Pair creation of bosons on a graph of six sites and seven bonds

The a are boson annihilation operators. Enclose the lowest eigenvalue E₀ of
  (a) H = 11a₁†a₁ + 11a₂†a₂ + 11a₃†a₃ + 11a₄†a₄ + 10a₅†a₅ + 10a₆†a₆ + (2a₁a₂ + 2a₂a₃ + 4a₂a₄ + 2a₃a₄ + 2a₃a₅ + 2a₄a₅ + 2a₄a₆ + h.c.)
  (b) H = 11a₁†a₁ + 11a₂†a₂ + 11a₃†a₃ + 11a₄†a₄ + 11a₅†a₅ + 11a₆†a₆ − (2a₁a₂ + 2a₂a₃ + 2a₂a₄ + 2a₃a₄ + 2a₃a₅ + 2a₄a₅ + 2a₄a₆ + h.c.)
  (c) H = 14a₁†a₁ + 9a₂†a₂ + 14a₃†a₃ + 14a₄†a₄ + 14a₅†a₅ + 14a₆†a₆ − (2a₁a₂ − 2a₂a₃ − 2a₂a₄ + 2a₃a₄ − a₃a₅ − 2a₄a₅ − 2a₄a₆ + h.c.)

Bounds are rounded outwards (lower ones down, upper ones up). Percentages come from the rounded numbers as printed.

(a) Write |A|² for A†A, and share each pair term between the squares of its two sites:
  |10a₁ + a₂†|² = 1 + 100a₁†a₁ + a₂†a₂ + (10a₁a₂ + h.c.)
  |a₁† + 9a₂ + a₃† + 2a₄†|² = 6 + a₁†a₁ + 81a₂†a₂ + a₃†a₃ + 4a₄†a₄ + (9a₁a₂ + a₃†a₁ + 2a₄†a₁ + 9a₂a₃ + 18a₂a₄ + 2a₄†a₃ + h.c.)
  |a₂† + 9a₃ + a₄† + a₅†|² = 3 + a₂†a₂ + 81a₃†a₃ + a₄†a₄ + a₅†a₅ + (9a₂a₃ + a₄†a₂ + a₅†a₂ + 9a₃a₄ + 9a₃a₅ + a₅†a₄ + h.c.)
  |2a₂† + a₃† + 10a₄ + a₅† + a₆†|² = 7 + 4a₂†a₂ + a₃†a₃ + 100a₄†a₄ + a₅†a₅ + a₆†a₆ + (2a₃†a₂ + 20a₂a₄ + 2a₅†a₂ + 2a₆†a₂ + 10a₃a₄ + a₅†a₃ + a₆†a₃ + 10a₄a₅ + 10a₄a₆ + a₆†a₅ + h.c.)
  |a₃† + a₄† + 9a₅|² = 2 + a₃†a₃ + a₄†a₄ + 81a₅†a₅ + (a₄†a₃ + 9a₃a₅ + 9a₄a₅ + h.c.)
  |a₄† + 9a₆|² = 1 + a₄†a₄ + 81a₆†a₆ + (9a₄a₆ + h.c.)
Subtracting these from H with weights 1/10, 1/9, 1/9, 1/10, 1/9, 1/9 leaves R, where
  90R = −192 + 80a₁†a₁ + 125a₂†a₂ + 151a₃†a₃ + 20a₄†a₄ + 71a₅†a₅ + 81a₆†a₆ − (10a₃†a₁ + 20a₄†a₁ + 18a₃†a₂ + 10a₄†a₂ + 28a₅†a₂ + 18a₆†a₂ + 30a₄†a₃ + 9a₅†a₃ + 9a₆†a₃ + 10a₅†a₄ + 9a₆†a₅ + h.c.).
The quadratic part of 90R is (5/4)|8a₁ − a₃ − 2a₄|² + (5/12)|−4a₂ − 13a₃ + 6a₄ − 4a₅|² + |−2a₂ − a₃ − a₅ + 9a₆|² + (5/114)|−22a₂ − 19a₃ + 38a₅|² + (1/10)|−24a₂ + 25a₃|² + (3373/95)|a₂|², so E₀ ≥ −32/15 ≥ −2.1334.

For an upper bound, take (12 − a₁†a₂† − a₂†a₃† − 2a₂†a₄† − a₃†a₄† − a₃†a₅† − a₄†a₅† − a₄†a₆†)|0⟩. With amplitudes v₀ and vᵢⱼ, pair couplings g and frequencies ω, the energy is 2v₀Σ gᵢⱼvᵢⱼ + Σ (ωᵢ + ωⱼ)vᵢⱼ² over the squared norm. So ⟨H⟩ = [24·(−20) + 22 + 22 + 22·4 + 22 + 21 + 21 + 21]/154 = −263/154 ≤ −1.7077.

Hence −2.1334 ≤ E₀ ≤ −1.7077, a gap of 25% of the trial energy's depth below the vacuum (at 0). Numerically (uncertified) E₀ ≈ −2.0075, so the upper bound has 70% of the slack.

(b) Take
  |10a₁ − a₂†|² = 1 + 100a₁†a₁ + a₂†a₂ − (10a₁a₂ + h.c.)
  |−a₁† + 10a₂ − a₃† − a₄†|² = 3 + a₁†a₁ + 100a₂†a₂ + a₃†a₃ + a₄†a₄ − (10a₁a₂ − a₃†a₁ − a₄†a₁ + 10a₂a₃ + 10a₂a₄ − a₄†a₃ + h.c.)
  |−a₂† + 10a₃ − a₄† − a₅†|² = 3 + a₂†a₂ + 100a₃†a₃ + a₄†a₄ + a₅†a₅ − (10a₂a₃ − a₄†a₂ − a₅†a₂ + 10a₃a₄ + 10a₃a₅ − a₅†a₄ + h.c.)
  |−a₂† − a₃† + 10a₄ − a₅† − a₆†|² = 4 + a₂†a₂ + a₃†a₃ + 100a₄†a₄ + a₅†a₅ + a₆†a₆ + (a₃†a₂ − 10a₂a₄ + a₅†a₂ + a₆†a₂ − 10a₃a₄ + a₅†a₃ + a₆†a₃ − 10a₄a₅ − 10a₄a₆ + a₆†a₅ + h.c.)
  |−a₃† − a₄† + 10a₅|² = 2 + a₃†a₃ + a₄†a₄ + 100a₅†a₅ + (a₄†a₃ − 10a₃a₅ − 10a₄a₅ + h.c.)
  |−a₄† + 10a₆|² = 1 + a₄†a₄ + 100a₆†a₆ − (10a₄a₆ + h.c.)
Subtracting these from H with weights 1/10, 1/10, 1/10, 1/10, 1/10, 1/10 leaves R, where
  10R = −14 + 9a₁†a₁ + 7a₂†a₂ + 7a₃†a₃ + 6a₄†a₄ + 8a₅†a₅ + 9a₆†a₆ − (a₃†a₁ + a₄†a₁ + a₃†a₂ + a₄†a₂ + 2a₅†a₂ + a₆†a₂ + 2a₄†a₃ + a₅†a₃ + a₆†a₃ + a₅†a₄ + a₆†a₅ + h.c.).
Its quadratic part is diagonally dominant, hence nonnegative, so E₀ ≥ −7/5 = −1.4.

For an upper bound, take (11 + a₁†a₂† + a₂†a₃† + a₂†a₄† + a₃†a₄† + a₃†a₅† + a₄†a₅† + a₄†a₆†)|0⟩. So ⟨H⟩ = [22·(−14) + 22 + 22 + 22 + 22 + 22 + 22 + 22]/128 = −77/64 ≤ −1.2031.

Hence −1.4 ≤ E₀ ≤ −1.2031, a gap of 16% of the trial energy's depth below the vacuum (at 0). Numerically E₀ ≈ −1.3355, so the upper bound has 67% of the slack.

(c) Take
  |13a₁ − a₂†|² = 1 + 169a₁†a₁ + a₂†a₂ − (13a₁a₂ + h.c.)
  |−a₁† + 8a₂ + a₃† + a₄†|² = 3 + a₁†a₁ + 64a₂†a₂ + a₃†a₃ + a₄†a₄ − (8a₁a₂ + a₃†a₁ + a₄†a₁ − 8a₂a₃ − 8a₂a₄ − a₄†a₃ + h.c.)
  |2a₂† + 26a₃ − 2a₄† + a₅†|² = 9 + 4a₂†a₂ + 676a₃†a₃ + 4a₄†a₄ + a₅†a₅ + (52a₂a₃ − 4a₄†a₂ + 2a₅†a₂ − 52a₃a₄ + 26a₃a₅ − 2a₅†a₄ + h.c.)
  |a₂† − a₃† + 13a₄ + a₅† + a₆†|² = 4 + a₂†a₂ + a₃†a₃ + 169a₄†a₄ + a₅†a₅ + a₆†a₆ − (a₃†a₂ − 13a₂a₄ − a₅†a₂ − a₆†a₂ + 13a₃a₄ + a₅†a₃ + a₆†a₃ − 13a₄a₅ − 13a₄a₆ − a₆†a₅ + h.c.)
  |a₃† + 2a₄† + 26a₅|² = 5 + a₃†a₃ + 4a₄†a₄ + 676a₅†a₅ + (2a₄†a₃ + 26a₃a₅ + 52a₄a₅ + h.c.)
  |a₄† + 13a₆|² = 1 + a₄†a₄ + 169a₆†a₆ + (13a₄a₆ + h.c.)
Subtracting these from H with weights 1/13, 1/8, 1/52, 1/13, 1/52, 1/13 leaves R, where
  104R = −115 + 91a₁†a₁ + 80a₂†a₂ + 81a₃†a₃ + 67a₄†a₄ + 94a₅†a₅ + 96a₆†a₆ + (13a₃†a₁ + 13a₄†a₁ + 8a₃†a₂ + 8a₄†a₂ − 12a₅†a₂ − 8a₆†a₂ − 17a₄†a₃ + 8a₅†a₃ + 8a₆†a₃ + 4a₅†a₄ − 8a₆†a₅ + h.c.).
Its quadratic part is diagonally dominant, hence nonnegative, so E₀ ≥ −115/104 ≥ −1.1058.

For an upper bound, take (13 + a₁†a₂† − a₂†a₃† − a₂†a₄† + a₃†a₄† − a₄†a₅† − a₄†a₆†)|0⟩. So ⟨H⟩ = [26·(−12) + 23 + 23 + 23 + 28 + 28 + 28]/175 = −159/175 ≤ −0.9085.

Hence −1.1058 ≤ E₀ ≤ −0.9085, a gap of 22% of the trial energy's depth below the vacuum (at 0). Numerically E₀ ≈ −1.0179, so the upper bound has 55% of the slack.